Stark shift of 4-aminothiazole at 40 kV/cm

Treat 4-aminothiazole (SMILES Nc1cscn1) as a rigid rotor with principal axes a, b and c, ignoring nuclear spin and any torsion or inversion (whose tunnelling can average away a component of a real dipole). Its calculated dipole (B3LYP/def2-SVPD) is 0.5 D along the a axis, 1.18 D along the b axis and 0.94 D along the c axis. With no angular momentum about the field, a state is a function of the field's direction n = (x, y, z) in the frame (a, b, c). In GHz, with its rounded rotational constants, a coupling of 0.5034 per D·kV/cm and L = −i n×∇ on the unit sphere,

H = 7.48 L_x² + 2.58 L_y² + 1.92 L_z² − 10.1x − 23.8y − 18.9z.

Bound its lowest eigenvalue E, and how well 40 kV/cm orients the dipole. All claims are about this model, not about experiment.

Bounds, including derived ones and any figure marked "at least", are rounded outwards (lower ones down, upper ones up), and the field term's minimum is rounded down. Gaps and percentages come from the printed bounds.

The field term alone gives E ≥ −32.0260. To use the kinetic energy, take Barta's bound E ≥ min Hψ/ψ with ψ = exp(k·n). The linear part of this local energy is (4.5k_x − 10.1)x + (9.4k_y − 23.8)y + (10.06k_z − 18.9)z, and the rest is −7.48(n×k)_x² − 2.58(n×k)_y² − 1.92(n×k)_z². Cancelling the linear part, with k ≈ (2.24, 2.53, 1.88), proves E ≥ −86.4, worse than before. The better choice k = (0.6, 0.99, 0.77) has

Hψ/ψ ≈ −7.4x − 14.494y − 11.154z − 3.411x² + 2.281xy + 2.384xz − 5.126y² + 11.404yz − 8.26z².

Add 12.66(x² + y² + z² − 1), which is zero, and complete the squares:

9.249(x + 0.1233y + 0.1289z − 0.4001)² + 7.393(y + 0.7514z − 0.9185)² + 0.0726(z + 0.03108)² − 20.378.

Done in exact fractions, this gives E ≥ −20.38.

From above, k = (0.8, 1.36, 1.04) has |⟨n⟩| = coth 2|k| − 1/(2|k|) = 0.736460, with |k| = 1.88976, and energy (0.736460/1.88976)(2.25·0.8² + 4.7·1.36² + 5.03·1.04² − 10.1·0.8 − 23.8·1.36 − 18.9·1.04). Hence E ≤ −17.35.

For a convergent ladder, keep the spherical harmonics up to J, and within the rest replace the field term by its minimum, about −32.0260. That lowers H and leaves only shell J + 1 coupled; higher shells lie above 1.92(J + 2)(J + 3) − 32.0260. At J = 0 the coupled levels solve E = −10.1²/[3(−27.53 − E)] − 23.8²/[3(−22.63 − E)] − 18.9²/[3(−21.97 − E)], and the bound is the least of all these.

J | lower | Ritz (upper) | gap/|E| | time
0 | −34 | 0 | 193% | 5 ms
1 | −24.4 | −14.5 | 56% | 5 ms
2 | −18.4 | −17.2 | 6.8% | 6 ms
3 | −17.636 | −17.592 | 0.25% | 8 ms
4 | −17.6162 | −17.6148 | 0.0079% | 8 ms
5 | −17.615730 | −17.615705 | 0.00014% | 8 ms
6 | −17.615724 | −17.615722 | 1.1×10⁻⁵% | 10 ms

So the exponentials miss E by 16% from below and 1.5% from above, and the ladder passes them at J = 2 and J = 3. Second-order perturbation theory, −(10.1²/4.5 + 23.8²/9.4 + 18.9²/10.06)/3 = −39.5, is too low by at least 21. Harmonic libration about the field, with quanta 11.80 and 21.13, gives half their sum less 32.0260, or −15.56, too high by at least 2.0. Taken alone, the dipole along a gives [−4.5530, −4.5529], the dipole along b gives [−11.507, −11.506] and the dipole along c gives [−7.8894, −7.8893]; their sum is too low by at least 6.3.

E is concave in the field, and its slope against the relative field is −√(10.1² + 23.8² + 18.9²)⟨cos⟩, for the angle between dipole and field. At 39.6 and 40.4 kV/cm it is at least −17.37911 and −17.85278, against at most −17.61572 midway. So (−17.37911 + 17.61572)/0.01 ≤ √(10.1² + 23.8² + 18.9²)⟨cos⟩ ≤ (−17.61572 + 17.85278)/0.01, and for 4-aminothiazole ⟨cos⟩ lies in [0.7388, 0.7403]. The last Ritz state has ⟨n⟩ = (0.304, 0.54, 0.41), uncertified, for a dipole along (0.315, 0.743, 0.59). The next eigenvalue of this H, 4.5 above E without a field, lies in [−6.491248, −6.491240] by the last row's matrices, which is 11.1244 to 11.1245 above it.

Gaps and ratios use the printed bounds unless stated. Intermediate decimals and uncertified values are each rounded from full precision. The comparisons with E use the table's best bounds, which are tighter than the worked exponentials'.